A waveguide of width 4 with three bulges

x | 0 | 3 | 6 | 7 | 9 | 11 | 13 | 19 | 22 | 24 | 30
ceiling | 4 | 6 | 3 | 5 | 3 | 3 | 2 | 3 | 6 | 5 | 4
floor | 0 | 0 | 0 | 0 | 0 | 0 | 0 | 0 | 0 | 0 | 0

Two hard walls run straight between these heights, and level beyond them. Bound the eigenvalues λₙ of −∇² below the continuum.

Bounds are rounded outwards (lower ones down, upper ones up), and all levels with the potential V are rounded down. Gaps and percentages come from the printed numbers.

The continuum's edge is π²/16 = 0.6168503. A cross-section of width w costs at least V = π²/w², so the lowest level of −f″ + Vf is a lower bound. Trial states f(x) times the local transverse ground state instead see W = V + (π²(a² + ab + b²)/3 + (a − b)²/4)/w², where a and b are the floor's and ceiling's slopes. So every level of −f″ + Wf is an upper bound (Born–Huang).

x | w | a, b | Ww²
0 to 3 | 4 to 6 | 0, 2/3 | 31π²/27 + 1/9 = 11.44
3 to 6 | 6 to 3 | 0, −1 | 4π²/3 + 1/4 = 13.41
6 to 7 | 3 to 5 | 0, 2 | 7π²/3 + 1 = 24.03
7 to 9 | 5 to 3 | 0, −1 | 4π²/3 + 1/4 = 13.41
9 to 11 | 3 | 0, 0 | π² = 9.870
11 to 13 | 3 to 2 | 0, −1/2 | 13π²/12 + 1/16 = 10.75
13 to 19 | 2 to 3 | 0, 1/6 | 109π²/108 + 1/144 = 9.968
19 to 22 | 3 to 6 | 0, 1 | 4π²/3 + 1/4 = 13.41
22 to 24 | 6 to 5 | 0, −1/2 | 13π²/12 + 1/16 = 10.75
24 to 30 | 5 to 4 | 0, −1/6 | 109π²/108 + 1/144 = 9.968

At the energy edge − κ², the solution that decays on the left starts with f′/f = κ. By Sturm, a level lies lower exactly if f has a node or ends with f′/f < −κ. In unit steps, integrate with each step's least V at κ = 0.44, and with its largest W at κ = 0.29. The integration carries unrounded values.

to x | w there | least V | f′/f | largest W | f′/f
1 | 14/3 | 0.453 | 0.327 | 0.715 | 0.363
2 | 16/3 | 0.347 | 0.186 | 0.525 | 0.261
3 | 6 | 0.274 | 0.025 | 0.402 | 0.098
4 | 5 | 0.274 | −0.129 | 0.536 | 0.092
5 | 4 | 0.395 | −0.182 | 0.838 | 0.341
6 | 3 | 0.617 | 0.001 | 1.490 | 0.853
7 | 5 | 0.395 | −0.028 | 2.670 | 1.421
8 | 4 | 0.395 | −0.059 | 0.838 | 0.741
9 | 3 | 0.617 | 0.131 | 1.490 | 0.941
10 | 3 | 1.097 | 0.618 | 1.097 | 0.789
11 | 3 | 1.097 | 0.777 | 1.097 | 0.759
12 | 5/2 | 1.097 | 0.812 | 1.721 | 1.047
13 | 2 | 1.579 | 1.041 | 2.689 | 1.442
14 | 13/6 | 2.102 | 1.275 | 2.492 | 1.402
15 | 7/3 | 1.813 | 1.188 | 2.123 | 1.272
16 | 5/2 | 1.579 | 1.088 | 1.831 | 1.152
17 | 8/3 | 1.388 | 0.996 | 1.595 | 1.045
18 | 17/6 | 1.229 | 0.914 | 1.402 | 0.949
19 | 3 | 1.097 | 0.838 | 1.242 | 0.861
20 | 4 | 0.617 | 0.570 | 1.490 | 0.961
21 | 5 | 0.395 | 0.344 | 0.838 | 0.661
22 | 6 | 0.274 | 0.137 | 0.536 | 0.400
23 | 11/2 | 0.274 | −0.017 | 0.356 | 0.149
24 | 5 | 0.326 | −0.120 | 0.430 | 0.037
25 | 29/6 | 0.395 | −0.169 | 0.427 | −0.071
26 | 14/3 | 0.422 | −0.204 | 0.458 | −0.159
27 | 9/2 | 0.453 | −0.219 | 0.492 | −0.239
28 | 13/3 | 0.487 | −0.198 | 0.531 | −0.316
29 | 25/6 | 0.526 | −0.123 | 0.574 | −0.400
30 | 4 | 0.568 | 0.018 | 0.623 | −0.510

The first ends above −0.44 with no node, so no level is below 0.4232. The second ends below −0.29, so λ₁ ≤ 0.5328. These and finer steps give these levels, where with V only the first is a bound:

step | levels with V | with W
1 | 0.4279, 0.4419, 0.60876 | 0.5295
1/4 | 0.4516, 0.4889, 0.6168467 | 0.5037, 0.5986
1/32 | 0.4592, 0.5033 | 0.4965, 0.5869

Cutting off a lead 1.5 widths down with a Robin wall of coefficient κ leaves a tail that costs at least its threshold minus κ². So λₙ is at least the smaller of that and the cut region's n-th level, which finite elements bound by Lehmann–Goerisch. The same functions, with tails that decay at the rate κ, give upper bounds. Binding is the edge minus the upper bound.

n | κ | lower | upper | binding/edge | gap/binding
1 | 0.366 | 0.482813 | 0.482815 | 21.7% | 0.0015%
2 | 0.2492 | 0.554618 | 0.554683 | 10.1% | 0.10%

Neumann cuts at x = 0 and 30 leave level 3 at or above 0.6469, so exactly two levels lie below the edge. Of the binding energies of the first two, in steps of 1/32, V gives 118% and 183%, and W gives 90% and 48%.